Local energies for hard-core bosons on a graph of seven sites and 13 bonds

The bonds ⟨ij⟩ are 1–2, 1–3, 1–4, 2–3, 2–4, 3–4, 3–5, 3–6, 3–7, 4–5, 4–6, 4–7, 6–7. N bosons, at most one to a site, have H = Σ [V nᵢnⱼ − t(bᵢ†bⱼ + bⱼ†bᵢ)]. Enclose the lowest eigenvalue E₀ for
  (a) N = 5; t = 1; V = 1
  (b) N = 5; t = 1 on 1–2, 3–4, 3–5, 4–5, 6–7 and 3 elsewhere; V = 4 on 3–5, 4–5 and 3 elsewhere
  (c) N = 5; t = 1; V = −4 on 3–5, 4–5 and 4 elsewhere

Bounds are rounded outwards (lower ones down, upper ones up). Percentages come from the rounded numbers as printed.

(a) No off-diagonal element is positive, so by Perron–Frobenius some ground state is nonnegative and has every symmetry. Up to the site permutations (1 6 2 7), (1 2) and (3 4), the amplitudes (with their weights) are ψ₁ on 1111100 (2), ψ₂ on 1111010 (4), ψ₃ on 1110110 (8), ψ₄ on 1110011 (2), ψ₅ on 1100111 (1), ψ₆ on 1011110 (4). The weight w counts the configurations that share an amplitude. H is symmetric for the squared norm Σ wψ², and ⟨H⟩ = Σ wψ(Hψ)/Σ wψ². On the amplitudes, H acts as
  (Hψ)₁ = 8ψ₁ − 4ψ₃
  (Hψ)₂ = 7ψ₂ − 2ψ₃ − 2ψ₄
  (Hψ)₃ = −ψ₁ − ψ₂ + 3ψ₃ − ψ₅ − 2ψ₆
  (Hψ)₄ = −4ψ₂ + 5ψ₄ − ψ₅
  (Hψ)₅ = −8ψ₃ − 2ψ₄ + 2ψ₅
  (Hψ)₆ = −4ψ₃ + 5ψ₆
The row sums are 4, 3, −2, 0, −8, 1, so E₀ ≥ −8 (Gershgorin).

For any positive ψ, the lowest level is a weighted average of the entry-by-entry ratios Hψ/ψ, as the overlap of ψ with that nonnegative ground state shows. So the least ratio is a lower bound (Barta), while ⟨H⟩ is an upper bound. ψ = (1, 1, 2, 2, 5, 2) gives Hψ = (0, −1, −5, 1, −10, 2), with ratios 0, −1, −2.5, 0.5, −2, 1. The least gives E₀ ≥ −5/2 = −2.5, and ⟨H⟩ = (−4 − 80 + 4 − 50 + 16)/(2 + 4 + 32 + 8 + 25 + 16) = −38/29 ≤ −1.3103.

ψ = (4, 3, 8, 5, 20, 5) gives Hψ = (0, −5, −13, −7, −34, −7), with ratios of about 0, −1.67, −1.625, −1.4, −1.7, −1.4. The least gives E₀ ≥ −17/10 = −1.7, and ⟨H⟩ = (−60 − 832 − 70 − 680 − 140)/(32 + 36 + 512 + 50 + 400 + 100) = −891/565 ≤ −1.5769.

ψ = (14, 13, 33, 21, 85, 20) gives Hψ = (−20, −17, −53, −32, −136, −32), with ratios of about −1.43, −1.31, −1.61, −1.52, −1.6, −1.6. The least gives E₀ ≥ −53/33 ≥ −1.6061, and ⟨H⟩ = (−560 − 884 − 13992 − 1344 − 11560 − 2560)/(392 + 676 + 8712 + 882 + 7225 + 1600) ≤ −1.5856.

Hence −1.6061 ≤ E₀ ≤ −1.5856, a gap of 0.57% of the trial energy's depth below the best unsymmetrized configuration (at 2). Numerically (uncertified) E₀ ≈ −1.5862, so the lower bound has 97% of the slack.

(b) Now
  (Hψ)₁ = 26ψ₁ − 12ψ₃
  (Hψ)₂ = 23ψ₂ − 2ψ₃ − 6ψ₄
  (Hψ)₃ = −3ψ₁ − ψ₂ + 14ψ₃ − 3ψ₅ − 6ψ₆
  (Hψ)₄ = −12ψ₂ + 17ψ₄ − ψ₅
  (Hψ)₅ = −24ψ₃ − 2ψ₄ + 6ψ₅
  (Hψ)₆ = −12ψ₃ + 21ψ₆
The row sums are 14, 15, 1, 4, −20, 9, so E₀ ≥ −20.

ψ = (1, 1, 2, 1, 6, 1) gives Hψ = (2, 13, 0, −1, −14, −3), with ratios of about 2, 13, 0, −1, −2.33, −3. The least gives E₀ ≥ −3, and ⟨H⟩ = (4 + 52 − 2 − 84 − 12)/(2 + 4 + 32 + 2 + 36 + 4) = −0.525.

ψ = (3, 1, 6, 2, 20, 4) gives Hψ = (6, −1, −10, 2, −28, 12), with ratios of about 2, −1, −1.67, 1, −1.4, 3. The least gives E₀ ≥ −5/3 ≥ −1.6667, and ⟨H⟩ = (36 − 4 − 480 + 8 − 560 + 192)/(18 + 4 + 288 + 8 + 400 + 64) = −404/391 ≤ −1.0332.

ψ = (8, 3, 18, 6, 62, 10) gives Hψ = (−8, −3, −21, 4, −72, −6), with ratios of about −1, −1, −1.17, 0.67, −1.16, −0.6. The least gives E₀ ≥ −7/6 ≥ −1.1667, and ⟨H⟩ = (−128 − 36 − 3024 + 48 − 4464 − 240)/(128 + 36 + 2592 + 72 + 3844 + 400) = −1961/1768 ≤ −1.1091.

Hence −1.1667 ≤ E₀ ≤ −1.1091, a gap of 0.81% of the trial energy's depth below the best unsymmetrized configuration (at 6). Numerically E₀ ≈ −1.1121, so the lower bound has 95% of the slack.

(c) Now
  (Hψ)₁ = 16ψ₁ − 4ψ₃
  (Hψ)₂ = 31ψ₂ − 2ψ₃ − 2ψ₄
  (Hψ)₃ = −ψ₁ − ψ₂ + 10ψ₃ − ψ₅ − 2ψ₆
  (Hψ)₄ = −4ψ₂ + 23ψ₄ − ψ₅
  (Hψ)₅ = −8ψ₃ − 2ψ₄ + 8ψ₅
  (Hψ)₆ = −4ψ₃ + 10ψ₆
The row sums are 12, 27, 5, 18, −2, 6, so E₀ ≥ −2.

ψ = (1, 1, 2, 1, 5, 2) gives Hψ = (8, 25, 9, 14, 22, 12), with ratios 8, 25, 4.5, 14, 4.4, 6. The least gives E₀ ≥ 22/5 = 4.4, and ⟨H⟩ = (16 + 100 + 144 + 28 + 110 + 96)/(2 + 4 + 32 + 2 + 25 + 16) = 494/81 ≤ 6.0988.

ψ = (2, 1, 5, 1, 14, 4) gives Hψ = (12, 19, 25, 5, 70, 20), with ratios 6, 19, 5, 5, 5, 5. The least gives E₀ ≥ 5, and ⟨H⟩ = (48 + 76 + 1000 + 10 + 980 + 320)/(8 + 4 + 200 + 2 + 196 + 64) = 1217/237 ≤ 5.1351.

ψ = (8, 2, 21, 4, 60, 17) gives Hψ = (44, 12, 106, 24, 304, 86), with ratios of about 5.5, 6, 5.05, 6, 5.07, 5.06. The least gives E₀ ≥ 106/21 ≥ 5.0476, and ⟨H⟩ = (704 + 96 + 17808 + 192 + 18240 + 5848)/(128 + 16 + 3528 + 32 + 3600 + 1156) = 3574/705 ≤ 5.0696.

Hence 5.0476 ≤ E₀ ≤ 5.0696, a gap of 0.75% of the trial energy's depth below the best unsymmetrized configuration (at 8). Numerically E₀ ≈ 5.0690, so the lower bound has 97% of the slack.